Ground-state bootstrap of three planar rotors with chiral coupling

The angles φⱼ have period 2π, and nⱼ = −i ∂/∂φⱼ has no cut-off. H = n₁² + n₂² + n₃² + V, with
  V = 6 sin(φ₁ − φ₃) + 2 cos 2φ₂ + 6 sin(φ₂ − φ₃) − 4 cos 2φ₃.
Bound the ground energy E₀ on both sides.

Bounds are rounded outwards (lower ones down, upper ones up). Gaps and growth factors come from the printed numbers.

The ground state is invariant under (φ₁, φ₂, φ₃) → (−φ₁, −φ₂, −φ₃ + π) and (φ₁, φ₂, φ₃) → (φ₁ + π, φ₂ + π, φ₃ + π). For an angle θ, write i[H, θ] = 2κm with [θ, m] = i, and V′ = i[m, V]. The stationarity of m sin tθ is the recursion 2κt⟨m cos tθ m⟩ = ⟨V′ sin tθ⟩ − ½κt³⟨cos tθ⟩. For instance, at t = 1:
  θ = φ₁ − φ₃: κ = 2, m = 0.5n₁ − 0.5n₃, V′ = 6 cos(φ₁ − φ₃) + 3 cos(φ₂ − φ₃) − 4 sin 2φ₃
    ⟨m cos θ m⟩ = 0.5⟨cos(φ₁ + φ₃)⟩ − 0.25⟨cos(φ₁ − φ₃)⟩ + 0.375⟨sin(φ₁ − φ₂)⟩ + 0.75⟨sin(2φ₁ − 2φ₃)⟩ + 0.375⟨sin(φ₁ + φ₂ − 2φ₃)⟩ − 0.5⟨cos(φ₁ − 3φ₃)⟩
  θ = 2φ₂: κ = 4, m = 0.5n₂, V′ = −2 sin 2φ₂ + 3 cos(φ₂ − φ₃)
    ⟨m cos θ m⟩ = (−2 − 4⟨cos 2φ₂⟩ + 3⟨sin(φ₂ + φ₃)⟩ + 2⟨cos 4φ₂⟩ + 3⟨sin(3φ₂ − φ₃)⟩)/16
  θ = φ₂ − φ₃: κ = 2, m = 0.5n₂ − 0.5n₃, V′ = 3 cos(φ₁ − φ₃) − 2 sin 2φ₂ + 6 cos(φ₂ − φ₃) − 4 sin 2φ₃
    ⟨m cos θ m⟩ = −0.375⟨sin(φ₁ − φ₂)⟩ + 0.25⟨cos(φ₂ + φ₃)⟩ − 0.25⟨cos(φ₂ − φ₃)⟩ + 0.375⟨sin(φ₁ + φ₂ − 2φ₃)⟩ + 0.25⟨cos(3φ₂ − φ₃)⟩ + 0.75⟨sin(2φ₂ − 2φ₃)⟩ − 0.5⟨cos(φ₂ − 3φ₃)⟩

For a real periodic F, H is the local energy ε = (H exp F)/exp F plus a positive form in the operators ∂ⱼ − ∂ⱼF. Take
  F = −0.8 sin(φ₁ − φ₃) − 0.4 cos 2φ₂ − 0.5 sin(φ₂ − φ₃) + 0.5 cos 2φ₃
  ∂₁F = −0.8 cos(φ₁ − φ₃)
  ∂₂F = 0.8 sin 2φ₂ − 0.5 cos(φ₂ − φ₃)
  ∂₃F = 0.8 cos(φ₁ − φ₃) + 0.5 cos(φ₂ − φ₃) − sin 2φ₃
  ε = −1.71 + 0.8 sin(φ₁ + φ₃) + 4.4 sin(φ₁ − φ₃) − 0.4 cos(φ₁ − φ₂) + 0.4 cos 2φ₂ + 0.9 sin(φ₂ + φ₃) + 5 sin(φ₂ − φ₃) − 2 cos 2φ₃ − 0.64 cos(2φ₁ − 2φ₃) − 0.4 cos(φ₁ + φ₂ − 2φ₃) − 0.8 sin(φ₁ − 3φ₃) + 0.32 cos 4φ₂ + 0.4 sin(3φ₂ − φ₃) − 0.25 cos(2φ₂ − 2φ₃) − 0.5 sin(φ₂ − 3φ₃) + 0.5 cos 4φ₃
A sum of squares proves ε ≥ −12.3, so E₀ ≥ −12.3. With more harmonics,
  F = −0.34 sin(φ₁ + φ₃) − 0.96 sin(φ₁ − φ₃) − 0.06 cos 2φ₂ − 0.71 sin(φ₂ + φ₃) − 1.17 sin(φ₂ − φ₃) + 0.07 cos 2φ₃ + 0.02 sin(φ₁ − 3φ₃)
  ε = −2.9292 + 1.0794 cos(φ₁ + φ₂) − 0.5456 sin(φ₁ + φ₃) + 4.1192 sin(φ₁ − φ₃) − 1.3646 cos(φ₁ − φ₂) + 1.76 cos 2φ₂ − 1.1158 sin(φ₂ + φ₃) + 3.8446 sin(φ₂ − φ₃) − 3.6432 cos 2φ₃ − 0.1156 cos(2φ₁ + 2φ₃) − 0.9352 cos(2φ₁ − 2φ₃) − 0.2414 cos(φ₁ + φ₂ + 2φ₃) − 1.1658 cos(φ₁ + φ₂ − 2φ₃) − 0.0476 sin(φ₁ + 3φ₃) + 0.0656 sin(φ₁ − 3φ₃) + 0.3978 cos(φ₁ − φ₂ + 2φ₃) + 0.7518 cos(φ₁ − φ₂ − 2φ₃) + 0.0072 cos 4φ₂ + 0.0852 sin(3φ₂ + φ₃) + 0.1404 sin(3φ₂ − φ₃) − 0.5041 cos(2φ₂ + 2φ₃) − 1.3689 cos(2φ₂ − 2φ₃) − 0.0994 sin(φ₂ + 3φ₃) − 0.1638 sin(φ₂ − 3φ₃) − 0.0038 cos 4φ₃ + 0.0768 cos(2φ₁ − 4φ₃) + 0.0702 cos(φ₁ + φ₂ − 4φ₃) + 0.0084 sin(φ₁ − 5φ₃) − 0.0426 cos(φ₁ − φ₂ − 4φ₃) − 0.002 cos(2φ₁ − 6φ₃)
Now ε ≥ −11.52, so E₀ ≥ −11.52.

At level L, an operator O combines products of up to L of V's exponentials, and of up to L − 1 with one nⱼ. Every state has ⟨O†O⟩ ≥ 0, and the ground state is stationary and has ⟨O†[H, O]⟩ ≥ 0 too. The least and greatest ⟨H⟩ that they allow bound E₀, by exactly checked semidefinite duals. The gap is from the lower bound to the best trial energy, relative to the zero-point energy, E₀ − min V ≈ 7.37.

L | operators | lower, from ⟨O†O⟩ alone | lower | upper | gap | seconds
1 | 12 | −11.25 | −11.17 | none | 0.073 | 0.09
2 | 64 | −10.666 | −10.645 | −7.47 | 0.0018 | 9

Trial states give E₀ ≤ −10.40 (a product state) and E₀ ≤ −10.632 (all |nⱼ| ≤ 9). With constraints left out at level 2:

restriction | lower | distance from the best trial energy grows by
no exponential multiplies an nⱼ | −10.74 | ×8.3
⟨O†[H, O]⟩ ≥ 0 only at level 1, stationarity kept | −10.663 | ×2.4
no product of two exponentials | −10.691 | ×4.5
no new operator uses φ₁ − φ₃ | −10.77 | ×11
no new operator uses 2φ₃ | −10.678 | ×3.5

The constraints bound other means too. The last two columns are uncertified.

mean of | certified at level 2, with ⟨H⟩ ≤ the trial energy | an optimum of ⟨O†O⟩ ≥ 0 at level 1 | product state
sin(φ₁ − φ₃) | [−0.8163, −0.8104] | −0.82 | −0.79
sin(φ₂ − φ₃) | [−0.8470, −0.8428] | −0.85 | −0.83
cos 2φ₂ | [−0.6252, −0.6162] | −0.62 | −0.64
cos 2φ₃ | [0.6997, 0.7088] | 0.71 | 0.74
n₁² | [0.712, 0.749] | 0.60 | 0.77
n₁n₂ | [−0.048, −0.026] | −0.034 | 0 within 10⁻⁴
n₃² | [1.564, 1.597] | 1.30 | 1.63

The harmonic approximation min V + ½Σω, with min V ≈ −18 and ω ≈ 2.90, 4.96, 7.93, gives −10.105, which is provably too high.